A strict-correlation bound on the ground state of five electrons hopping on 12 sites of a triangular lattice

A finite lattice model has five spin-polarized electrons, at most one per site. Along two unit vectors at 60°, the sites are A (1,0), B (2,0), C (2,1), D (3,1), E (4,1), F (1,2), G (2,2), H (4,2), J (0,3), K (1,3), L (0,4), M (1,4):

  A B
     C D E
    F G   H
   J K
    L M

The Coulomb pair energy 36/r is rounded to w = 36, 21, 18, 14, 12, 10, 10, 9, 8 at squared distances r² = 1, 3, 4, 7, 9, 12, 13, 16, 19. With n_i counting the particles on site i, the Hamiltonian is Ĥ = T + W, where W is the total repulsion and T hops with amplitude −t = −5 along the bonds AB, BC, CD, CF, CG, DE, DG, EH, FG, FJ, FK, GK, JK, JL, KL, KM, LM. E₀ is its lowest eigenvalue.

Bounds are rounded outwards (lower ones down, upper ones up). Gaps come from the printed numbers.

The pair energies are
   B  C  D  E  F  G  H  J  K  L  M
A 36 21 14 10 18 14  8 14 12 10  9
B    36 21 14 21 18 10 14 14 10 10
C       36 18 36 36 14 18 21 14 14
D          36 21 36 21 14 18 12 14
E             14 21 36 10 14 10 12
F                36 12 36 36 21 18
G                   18 21 36 18 21
H                      10 14 10 14
J                         36 36 21
K                            36 36
L                               36

Upper bounds. Without hopping, the best configuration (list of occupied sites) is ADHJM, with repulsion 14 + 8 + 14 + 9 + 21 + 14 + 14 + 10 + 14 + 21 = 139, so E₀ ≤ 139. A trial vector from diagonalizing 792 states gives E₀ ≤ 117.91, with ⟨n⟩ = A 0.88, B 0.15, C 0.28, D 0.47, E 0.22, F 0.16, G 0.14, H 0.85, J 0.70, K 0.09, L 0.24, M 0.82. Gaps are relative to the 21.09 that hopping gains.

Lower bounds. For any potential u, Ĥ = (T + Σ u_i n_i) + (W − Σ u_i n_i). The first part describes free fermions, and is at least the sum of its lowest filled levels, which are rounded down here. The second is classical, and is at least its minimum over the 792 configurations.
1. Take u = 0. The filled levels sum to −17.81 − 11.25 − 6.42 − 5.00 − 2.01 = −42.49. The classical minimum is 139, at ADHJM. So E₀ ≥ 96.51 (gap 101%).
2. Take the mean field of the trial occupations, Σ_{j≠i} w_ij ⟨n_j⟩, rounded and shifted: u = (0, 39, 45, 34, 37, 54, 55, 5, 23, 64, 42, 15). The filled levels sum to −0.64 + 4.21 + 13.06 + 20.43 + 27.74 = 64.80. The classical minimum is 190 − 236 = −46, at BEFKL (tied with BEGKL). So E₀ ≥ 18.80 (gap 470%).
3. Maximize over u, which is Kohn–Sham theory with the strictly correlated functional, and round: u = (0, 9, 9, 6, 8, 13, 15, 3, 5, 21, 6, 6). The filled levels sum to −6.94 − 3.65 − 2.04 + 0.32 + 4.28 = −8.03. The classical minimum is 152 − 33 = 119, at ABGHL (tied with 9 others). So E₀ ≥ 110.97 (gap 33%).

Before u is rounded, mixtures of the free ground states and of the classical minima share one density, A 0.82, B 0.20, C 0.32, D 0.47, E 0.35, F 0.25, G 0.18, H 0.68, J 0.60, K 0.13, L 0.40, M 0.60 (uncertified). The determinant of the filled levels is itself a trial state, with energy at most 122.1. The gap of 6.94 has two sources: the trial vector lies 2.18 above step 3's sum of levels and 4.76 above its classical minimum. Eight of the vector's likeliest configurations are
configuration | repulsion W | Σu | W − Σu above its minimum | probability
ADHJM | 139 | 20 | 0 | 0.197
ACHJM | 143 | 23 | 1 | 0.122
AGHJM | 150 | 29 | 2 | 0.056
ADFHM | 149 | 28 | 2 | 0.043
ACEJM | 147 | 28 | 0 | 0.039
ADHJL | 149 | 20 | 10 | 0.036
BDHJM | 149 | 29 | 1 | 0.032
AEHJM | 144 | 22 | 3 | 0.025

Changing the hopping, with u optimized anew and each gap relative to that hopping's gain:
t | E₀ ≥, with u = 0 | E₀ ≥, best u | E₀ ≤ | gap
1 | 130.5 | 136.99 | 137.87 | 78%
2 | 122.0 | 131.99 | 134.65 | 61%
5 | 96.5 | 110.97 | 117.91 | 33%
8 | 71.0 | 87.58 | 96.76 | 22%
20 | −30.9 | −10.49 | 1.73 | 8.9%
80 | −540.5 | −515.69 | −501.96 | 2.1%